Matching powers in a factorization for a four-term power-law potential in four dimensions

(a) A particle in four dimensions has H = −∇² + V with V = r⁴ + 6r² − 5r − 9/r (ħ²/2m = 1). E₀ is its lowest energy. Choose the factorization so as to cancel as much of V as possible. Does it give E₀ exactly?
(b) As in (a), with V = 4r⁴ + 12r² − 10r − 9/r.
(c) As in (a), with V = 9r⁴ + 18r² − 15r − 9/r.

Bounds are rounded outwards (lower ones down, upper ones up). Percentages come from the rounded numbers as printed.

(a) The ground state has no node, so work among radial states. Here ∇²ψ = ψ″ + 3ψ′/r, with weight r³.

For real W(r), integrating ‖ψ′ + Wψ‖² by parts gives H = A†A + U, with A = d/dr + W and U = V + div W − W², where div W = W′ + 3W/r (it is enough to treat ψ that vanish near r = 0). As A†A ≥ 0, E₀ ≥ inf U, and a number lies under U if the difference can be written with no negative term. Take W = ar² + br + k, and cancel the coefficients in U of
  r⁴: 1 − a² = 0, take a = 1
  r³: −2ab = −2b = 0, so b = 0
  r²: −2ak − b² + 6 = 6 − 2k = 0, so k = 3

With W = r² + 3,
  div W = 5r + 9/r and W² = r⁴ + 6r² + 9
  U = −9
is constant. A annihilates χ = exp(−∫W), and χ = e^(−r³/3 − 3r) has finite energy. So E₀ = −9 exactly.

For comparison: the state ψ = e^(−ar) has ⟨rⁿ⁺¹⟩/⟨rⁿ⟩ = (n + 4)/(2a), and kinetic energy a². So ⟨H⟩ = a² + 105/(2a⁴) + 30/a² − 10/a − 6a, which has a minimum near a = 3.49, and a = 7/2 gives E₀ ≤ 49/4 + 120/343 + 120/49 − 20/7 − 21 = −12085/1372 < −8.80. That is too high by 1.7% of the kinetic energy (11.6).

(b) Take W = ar² + br + k, and cancel the coefficients in U of
  r⁴: 4 − a² = 0, take a = 2
  r³: −2ab = −4b = 0, so b = 0
  r²: −2ak − b² + 12 = 12 − 4k = 0, so k = 3

With W = 2r² + 3,
  div W = 10r + 9/r and W² = 4r⁴ + 12r² + 9
  U = −9
is constant. A annihilates χ = exp(−∫W), and χ = e^(−2r³/3 − 3r) has finite energy. So E₀ = −9 exactly.

For comparison: take ψ = (1 + 5r)φ with φ = e^(−5r), so that ψ′/φ = −25r. Averaging over the normalized φ², ⟨rⁿ⁺¹⟩/⟨rⁿ⟩ = (n + 4)/10, so ⟨1/r⟩ = 10/3, ⟨r⟩ = 2/5, ⟨r²⟩ = 1/5, ⟨r³⟩ = 3/25, ⟨r⁴⟩ = 21/250, ⟨r⁵⟩ = 42/625 and ⟨r⁶⟩ = 189/3125. Then
  norm = ⟨25r² + 10r + 1⟩ = 5 + 4 + 1 = 10
  kinetic = ⟨625r²⟩ = 125
  potential = ⟨100r⁶ + 40r⁵ + 304r⁴ − 130r³ − 88r² − 235r − 90 − 9/r⟩ = 756/125 + 336/125 + 3192/125 − 78/5 − 88/5 − 94 − 90 − 30 = −26616/125
and E₀ ≤ (125 − 26616/125)/10 = −10991/1250 < −8.792. That is too high by 1.5% of the kinetic energy (13.5).

(c) Take W = ar² + br + k, and cancel the coefficients in U of
  r⁴: 9 − a² = 0, take a = 3
  r³: −2ab = −6b = 0, so b = 0
  r²: −2ak − b² + 18 = 18 − 6k = 0, so k = 3

With W = 3r² + 3,
  div W = 15r + 9/r and W² = 9r⁴ + 18r² + 9
  U = −9
is constant. A annihilates χ = exp(−∫W), and χ = e^(−r³ − 3r) has finite energy. So E₀ = −9 exactly.

For comparison: take ψ = (1 + 8r)φ with φ = e^(−6r), so that ψ′/φ = 2 − 48r. Averaging over the normalized φ², ⟨rⁿ⁺¹⟩/⟨rⁿ⟩ = (n + 4)/12, so ⟨1/r⟩ = 4, ⟨r⟩ = 1/3, ⟨r²⟩ = 5/36, ⟨r³⟩ = 5/72, ⟨r⁴⟩ = 35/864, ⟨r⁵⟩ = 35/1296 and ⟨r⁶⟩ = 35/1728. Then
  norm = ⟨64r² + 16r + 1⟩ = 80/9 + 16/3 + 1 = 137/9
  kinetic = ⟨2304r² − 192r + 4⟩ = 320 − 64 + 4 = 260
  potential = ⟨576r⁶ + 144r⁵ + 1161r⁴ − 672r³ − 222r² − 591r − 144 − 9/r⟩ = 35/3 + 35/9 + 1505/32 − 140/3 − 185/6 − 197 − 144 − 36 = −112871/288
and E₀ ≤ (260 − 112871/288)/(137/9) = −37991/4384 < −8.66. That is too high by 2.2% of the kinetic energy (15.2).